Ground-state bootstrap of a loop of three Josephson junctions

Superconducting islands 1 and 2 and the ground, 0, are joined by the junctions 1–0, 1–2 (flux phase π) and 2–0 (area 0.5). A junction of the default area, 1, has capacitance C and Josephson energy 1, in units of e²/2C. H = 4nᵀc⁻¹n + V, where c is the capacitance matrix in units of C, nⱼ = −i ∂/∂φⱼ counts Cooper pairs, with no cut-off, and
  V = −cos φ₁ − 0.5 cos φ₂ + cos(φ₁ − φ₂).
Bound the ground energy E₀ on both sides.

Bounds, including derived ones, are rounded outwards (lower ones down, upper ones up). Gaps and growth factors come from the printed numbers, and keep two significant digits.

Here c = [2, −1; −1, 1.5], so the charging energy is 3n₁² + 4n₁n₂ + 4n₂². The ground state is invariant under (φ₁, φ₂) → (−φ₁, −φ₂). For an angle θ, write i[H, θ] = 2κm with [θ, m] = i, and V′ = i[m, V]. The stationarity of m sin tθ is the recursion 2κt⟨m cos tθ m⟩ = ⟨V′ sin tθ⟩ − ½κt³⟨cos tθ⟩. For instance, at t = 1:
  θ = φ₁: κ = 3, m = (3n₁ + 2n₂)/3, V′ = (3 sin φ₁ + sin φ₂ − sin(φ₁ − φ₂))/3
    ⟨m cos θ m⟩ = (3 − 9⟨cos φ₁⟩ − ⟨cos φ₂⟩ − 3⟨cos 2φ₁⟩ − ⟨cos(φ₁ + φ₂)⟩ + ⟨cos(φ₁ − φ₂)⟩ + ⟨cos(2φ₁ − φ₂)⟩)/36
  θ = φ₁ − φ₂: κ = 3, m = (n₁ − 2n₂)/3, V′ = (sin φ₁ − sin φ₂ − 3 sin(φ₁ − φ₂))/3
    ⟨m cos θ m⟩ = (−3 + ⟨cos φ₁⟩ + ⟨cos φ₂⟩ − 9⟨cos(φ₁ − φ₂)⟩ − ⟨cos(2φ₁ − φ₂)⟩ − ⟨cos(φ₁ − 2φ₂)⟩ + 3⟨cos(2φ₁ − 2φ₂)⟩)/36
  θ = φ₂: κ = 4, m = 0.5n₁ + n₂, V′ = 0.5 sin φ₁ + 0.5 sin φ₂ + 0.5 sin(φ₁ − φ₂)
    ⟨m cos θ m⟩ = (1 − ⟨cos φ₁⟩ − 8⟨cos φ₂⟩ − ⟨cos(φ₁ + φ₂)⟩ + ⟨cos(φ₁ − φ₂)⟩ − ⟨cos 2φ₂⟩ + ⟨cos(φ₁ − 2φ₂)⟩)/32

For a real periodic F, H is the local energy ε = (H exp F)/exp F plus a positive form in the operators ∂ⱼ − ∂ⱼF. Take
  F = 0.25 cos φ₁ + 0.08 cos φ₂ − 0.25 cos(φ₁ − φ₂)
  ∂₁F = −0.25 sin φ₁ + 0.25 sin(φ₁ − φ₂)
  ∂₂F = −0.08 sin φ₂ − 0.25 sin(φ₁ − φ₂)
  ε = −0.2003 − 0.21 cos φ₁ − 0.1175 cos φ₂ + 0.09375 cos 2φ₁ + 0.04 cos(φ₁ + φ₂) + 0.21 cos(φ₁ − φ₂) + 0.0128 cos 2φ₂ − 0.0625 cos(2φ₁ − φ₂) − 0.04 cos(φ₁ − 2φ₂) + 0.09375 cos(2φ₁ − 2φ₂)
A sum of squares proves ε ≥ −0.45, so E₀ ≥ −0.45.

At level L, an operator O combines products of up to L of V's exponentials, and of up to L − 1 with one nⱼ. Every state has ⟨O†O⟩ ≥ 0, and the ground state is stationary and has ⟨O†[H, O]⟩ ≥ 0 too. The least and greatest ⟨H⟩ that they allow bound E₀, by exactly checked semidefinite duals. The gap is from the lower bound to the best trial energy, relative to the energy gained from V, −E₀ ≈ 0.295.

L | operators | lower, from ⟨O†O⟩ alone | lower | upper | gap | seconds
1 | 9 | −0.459 | −0.333 | none | 0.13 | 0.04
2 | 33 | −0.2979 | −0.294693 | 0.855 | 1.9×10⁻⁴ | 0.2
3 | 75 | −0.294678 | −0.294635939 | 0.729 | 6.8×10⁻⁹ | 4

Trial states give E₀ ≤ −0.164 (a product state) and E₀ ≤ −0.294635937 (all |nⱼ| ≤ 15). The bootstrap's upper bound can't pass about 0.51, the ground energy with n shifted by (0, 0.5), whose commutators are the same. With constraints left out at level 2:

restriction | lower | distance from the best trial energy grows by
⟨O†[H, O]⟩ ≥ 0 only at level 1, stationarity kept | −0.2975 | ×50
no product of two exponentials | −0.3001 | ×96
no new operator uses φ₁ | −0.3036 | ×160
no new operator uses φ₁ − φ₂ | −0.3036 | ×160
no new operator uses φ₂ | −0.2965 | ×33

The constraints bound other means too. The last two columns are uncertified.

mean of | certified at level 2, with ⟨H⟩ ≤ the trial energy | an optimum of ⟨O†O⟩ ≥ 0 at level 1 | product state
cos φ₁ | [0.2575, 0.2610] | 0.37 | 0.29
cos(φ₁ − φ₂) | [−0.2610, −0.2575] | −0.37 | 0.015
cos φ₂ | [0.0134, 0.0166] | −0.019 | 0.052
n₁² | [0.0752, 0.0765] | 0.091 | 0.044
n₁n₂ | [−0.03841, −0.03742] | −0.046 | 0 within 10⁻⁴
n₂² | [0.03844, 0.03939] | 0.045 | 0.0014

O = −sin φ₁ + 0.4 sin φ₂ − sin(φ₁ − φ₂) has zero mean, ⟨O[H, O]⟩ ≤ 3.75 and ⟨O²⟩ ≥ 1.349, so E₁ − E₀ ≤ 2.780 (diagonalization gives 2.703). With a flux phase of 0 on junction 1–2 instead, level 2 and a trial state put E₀ in [−0.40887, −0.40872], lower by at least 0.114. With a flux phase of π/2 on junction 1–2 instead, level 2 and a trial state put E₀ in [−0.35333, −0.35324], lower by at least 0.0586. Second-order perturbation theory gives −0.3646, which is provably too low.